Ground-state bootstrap of a circuit of five Josephson junctions on four islands

Superconducting islands 1, 2, 3 and 4 and the ground, 0, are joined by the junctions 1–0, 1–2 (area 0.5), 1–3, 2–3 (flux phase π) and 4–0. A junction of the default area, 1, has capacitance C and Josephson energy 0.5, in units of e²/2C. A further capacitance 0.5C joins each of 1–2, 2–3 and 3–4. H = 4nᵀc⁻¹n + V, where c is the capacitance matrix in units of C, nⱼ = −i ∂/∂φⱼ counts Cooper pairs, with no cut-off, and
  V = −0.5 cos φ₁ − 0.5 cos φ₄ − 0.5 cos(φ₁ − φ₃) − 0.25 cos(φ₁ − φ₂) + 0.5 cos(φ₂ − φ₃).
Bound the ground energy E₀ on both sides.

Bounds, including derived ones, are rounded outwards (lower ones down, upper ones up). Gaps and growth factors come from the printed numbers.

Here c = [3, −1, −1, 0; −1, 2.5, −1.5, 0; −1, −1.5, 3, −0.5; 0, 0, −0.5, 1.5], so the charging energy is (116n₁² + 208n₁n₂ + 192n₁n₃ + 64n₁n₄ + 180n₂² + 264n₂n₃ + 88n₂n₄ + 156n₃² + 104n₃n₄ + 116n₄²)/37. The ground state is invariant under (φ₁, φ₂, φ₃, φ₄) → (−φ₁, −φ₂, −φ₃, −φ₄). For an angle θ, write i[H, θ] = 2κm with [θ, m] = i, and V′ = i[m, V]. The stationarity of m sin tθ is the recursion 2κt⟨m cos tθ m⟩ = ⟨V′ sin tθ⟩ − ½κt³⟨cos tθ⟩. For instance, at t = 1:
  θ = φ₁: κ = 116/37, m = (29n₁ + 26n₂ + 24n₃ + 8n₄)/29, V′ = (58 sin φ₁ + 16 sin φ₄ + 10 sin(φ₁ − φ₃) + 3 sin(φ₁ − φ₂) − 4 sin(φ₂ − φ₃))/116
    ⟨m cos θ m⟩ = (2146 − 13456⟨cos φ₁⟩ + 111⟨cos φ₂⟩ + 370⟨cos φ₃⟩ − 2146⟨cos 2φ₁⟩ − 592⟨cos(φ₁ + φ₄)⟩ + 592⟨cos(φ₁ − φ₄)⟩ − 370⟨cos(2φ₁ − φ₃)⟩ − 111⟨cos(2φ₁ − φ₂)⟩ + 148⟨cos(φ₁ + φ₂ − φ₃)⟩ − 148⟨cos(φ₁ − φ₂ + φ₃)⟩)/53824
  θ = φ₁ − φ₃: κ = 80/37, m = 0.25n₁ − 0.35n₂ − 0.75n₃ − 0.25n₄, V′ = 0.125 sin φ₁ − 0.125 sin φ₄ + 0.5 sin(φ₁ − φ₃) + 0.15 sin(φ₁ − φ₂) − 0.2 sin(φ₂ − φ₃)
    ⟨m cos θ m⟩ = (740 + 185⟨cos φ₃⟩ − 3200⟨cos(φ₁ − φ₃)⟩ − 296⟨cos(φ₁ − φ₂)⟩ + 222⟨cos(φ₂ − φ₃)⟩ − 185⟨cos(2φ₁ − φ₃)⟩ + 185⟨cos(φ₁ − φ₃ + φ₄)⟩ − 185⟨cos(φ₁ − φ₃ − φ₄)⟩ − 740⟨cos(2φ₁ − 2φ₃)⟩ − 222⟨cos(2φ₁ − φ₂ − φ₃)⟩ + 296⟨cos(φ₁ + φ₂ − 2φ₃)⟩)/12800

For a real periodic F, H is the local energy ε = (H exp F)/exp F plus a positive form in the operators ∂ⱼ − ∂ⱼF. Take
  F = 0.15 cos φ₁ + 0.15 cos φ₄ + 0.19 cos(φ₁ − φ₃) + 0.07 cos(φ₁ − φ₂) − 0.2 cos(φ₂ − φ₃)
  ∂₁F = −0.15 sin φ₁ − 0.19 sin(φ₁ − φ₃) − 0.07 sin(φ₁ − φ₂)
  ∂₂F = 0.07 sin(φ₁ − φ₂) + 0.2 sin(φ₂ − φ₃)
  ∂₃F = 0.19 sin(φ₁ − φ₃) − 0.2 sin(φ₂ − φ₃)
  ∂₄F = −0.15 sin φ₄
  ε = (−28548 − 5500 cos φ₁ − 630 cos φ₂ − 2850 cos φ₃ − 5500 cos φ₄ + 6525 cos 2φ₁ + 3600 cos(φ₁ + φ₄) − 3600 cos(φ₁ − φ₄) − 13700 cos(φ₁ − φ₃) − 9370 cos(φ₁ − φ₂) + 17308 cos(φ₂ − φ₃) + 6525 cos 2φ₄ + 2850 cos(2φ₁ − φ₃) + 630 cos(2φ₁ − φ₂) − 1200 cos(φ₁ + φ₂ − φ₃) − 2850 cos(φ₁ − φ₃ + φ₄) + 2850 cos(φ₁ − φ₃ − φ₄) + 1200 cos(φ₁ − φ₂ + φ₃) − 630 cos(φ₁ − φ₂ + φ₄) + 630 cos(φ₁ − φ₂ − φ₄) + 1200 cos(φ₂ − φ₃ + φ₄) − 1200 cos(φ₂ − φ₃ − φ₄) + 7220 cos(2φ₁ − 2φ₃) + 3192 cos(2φ₁ − φ₂ − φ₃) + 1078 cos(2φ₁ − 2φ₂) − 6080 cos(φ₁ + φ₂ − 2φ₃) − 2800 cos(φ₁ − 2φ₂ + φ₃) + 7200 cos(2φ₂ − 2φ₃))/185000
A sum of squares proves ε ≥ −0.38, so E₀ ≥ −0.38.

At level L, an operator O combines products of up to L of V's exponentials, and of up to L − 1 with one nⱼ. Every state has ⟨O†O⟩ ≥ 0, and the ground state is stationary and has ⟨O†[H, O]⟩ ≥ 0 too. The least and greatest ⟨H⟩ that they allow bound E₀, by exactly checked semidefinite duals. The gap is from the lower bound to the best trial energy, relative to the energy gained from V, −E₀ ≈ 0.194.

L | operators | lower, from ⟨O†O⟩ alone | lower | upper | gap | seconds
1 | 15 | −0.342 | −0.220 | none | 0.13 | 0.1
2 | 99 | −0.1953 | −0.193974 | 2.561 | 2.9×10⁻⁴ | 100

Trial states give E₀ ≤ −0.079 (a product state) and E₀ ≤ −0.193917 (all |nⱼ| ≤ 6). The bootstrap's upper bound can't pass about 1.1, the ground energy with n shifted by (0, 0.5, 0, 0.5), whose commutators are the same. With constraints left out at level 2:

restriction | lower | distance from the best trial energy grows by
no product of two exponentials | −0.1965 | ×45
no new operator uses φ₁ | −0.1968 | ×51
no new operator uses φ₂ − φ₃ | −0.1973 | ×59

The constraints bound other means too. The last two columns are uncertified.

mean of | certified at level 2, with ⟨H⟩ ≤ the trial energy | an optimum of ⟨O†O⟩ ≥ 0 at level 1 | product state
cos φ₁ | [0.1555, 0.1576] | 0.28 | 0.16
cos(φ₁ − φ₂) | [0.0334, 0.0366] | 0.015 | 0.0010

With a flux phase of 0 on junction 2–3 instead, level 2 and a trial state put E₀ in [−0.23033, −0.23023], lower by at least 0.0362. Second-order perturbation theory gives −0.2149, which is provably too low.